Diffusion coefficient of a two-lane exclusion process

Each site of an infinite chain is a rung, with no particle (0), one in the upper (U) or lower (L) lane, or both (2). Strings of adjacent sites change at these rates:
U0 ⇌ 0U: 2 both ways
UL ⇌ 02: 4 both ways
20 ⇌ LU: 4 both ways
2L ⇌ L2: 8 both ways
L0 ⇌ 0L: 1 both ways
LU ⇌ 02: 2 both ways
20 ⇌ UL: 2 both ways
2U ⇌ U2: 4 both ways
U ⇌ L: 1/2 forward, 1/6 back
In equilibrium the sites are independent, and 0, U, L, 2 have probabilities 3/8, 1/8, 3/8, 1/8. Particles are conserved, so there is no gap: if nothing else is conserved, hydrodynamics predicts that a wave of small wave number k relaxes at the rate Dk². Bound the Green–Kubo coefficient D.

Bounds are rounded outwards (lower ones down, upper ones up). Percentages come from the printed bounds, and the one after “at least” is rounded down.

The density is 3/4, and the particle number's variance per site is χ = 7/16. By the Varadhan–Spohn formula, Dχ is the infimum of ΣPc(d + δG)². The sum is over the forward moves, of probability P, rate c and particle displacement d, and δG is the change in any weighted count G of local patterns. G = 0 gives Dχ ≤ (3/64)(2) + (3/64)(4) + (3/64)(4) + (3/64)(8) + (9/64) + (3/64)(2) + (3/64)(2) + (1/64)(4) = 79/64, so D ≤ 79/28.

Upper bounds. Let N count a pattern, with * for any site. Scaling one count optimally removes b²/A, where b = ΣPc·d·δG and A = ΣPc·δG². For G = N(2L) − N(L2), the flux Pc splits by (d, δG), apart from (0, 0), as (0, −1): 7/1024, (0, 1): 7/1024, (1, −2): 393/4096, (1, −1): 477/2048, (1, 0): 2533/4096, (1, 1): 285/1024, (1, 2): 9/1024. The distinct gains from a pattern of up to 2 sites that contains no 0, alone or less its mirror image:
G | b | A | D ≤
N(UL) | −3/512 | 611/1024 | 2.822
N(U2) | −3/256 | 23/128 | 2.820
N(L2) | 33/512 | 413/1024 | 2.798
N(LU) − N(UL) | 3/256 | 1375/2048 | 2.821
N(2U) − N(U2) | 3/128 | 449/1024 | 2.819
N(2L) − N(L2) | −33/256 | 1933/2048 | 2.782
Together, N(2L) − N(L2) and N(LU) − N(UL) have A = [[1933,715], [715,1375]]/2048 and b = (−33/256, 3/256). The weights −A⁻¹b = (0.177, −0.110) remove b·A⁻¹b, and give D ≤ 2.767.

Lower bounds. Take other reversible rates a, of either sign, on the same moves, such that forward minus backward rates in a window equal h(window less its last site) − h(window less its first). Then ΣPa·δG = 0 for every G, and Cauchy–Schwarz gives Dχ ≥ (ΣPad)²/Σ(Pa²/c).
With each rule padded to 2 sites (an odd extra site goes on the right), take a = 3 for U0→0U, 5 for UL→02, 5 for 20→LU, 7 for 2L→L2, 1 for L0→0L, 3 for LU→02, 3 for 20→UL, 5 for 2U→U2, and otherwise 0. Then h = 3[U] + [L] + 8[2], where brackets test a pattern. So Dχ ≥ (23/16)²/(893/512), and D ≥ 2.708.

Optimizing over all patterns, or all such rates, within a window:
sites | independent choices of a | D ≥ | D ≤ | seconds
2 | 4 | 2.708 | 2.766 | 0.01
3 | 10 | 2.713 | 2.752 | 0.1
4 | 51 | 2.727 | 2.746 | 1
5 | 192 | 2.730 | – | 3

So 2.730 ≤ D ≤ 2.746, a width of 0.58% of the upper bound. The uncorrelated estimate G = 0 is too high by at least 2.7%. With the same rates at other densities (a on 4 sites, G on 3):
density | bound from G = 0 | D ≥ | D ≤
19/140 | 1.446 | 1.435 | 1.438
7/20 | 1.832 | 1.796 | 1.804
5/4 | 4.465 | 4.337 | 4.381
33/20 | 5.872 | 5.795 | 5.826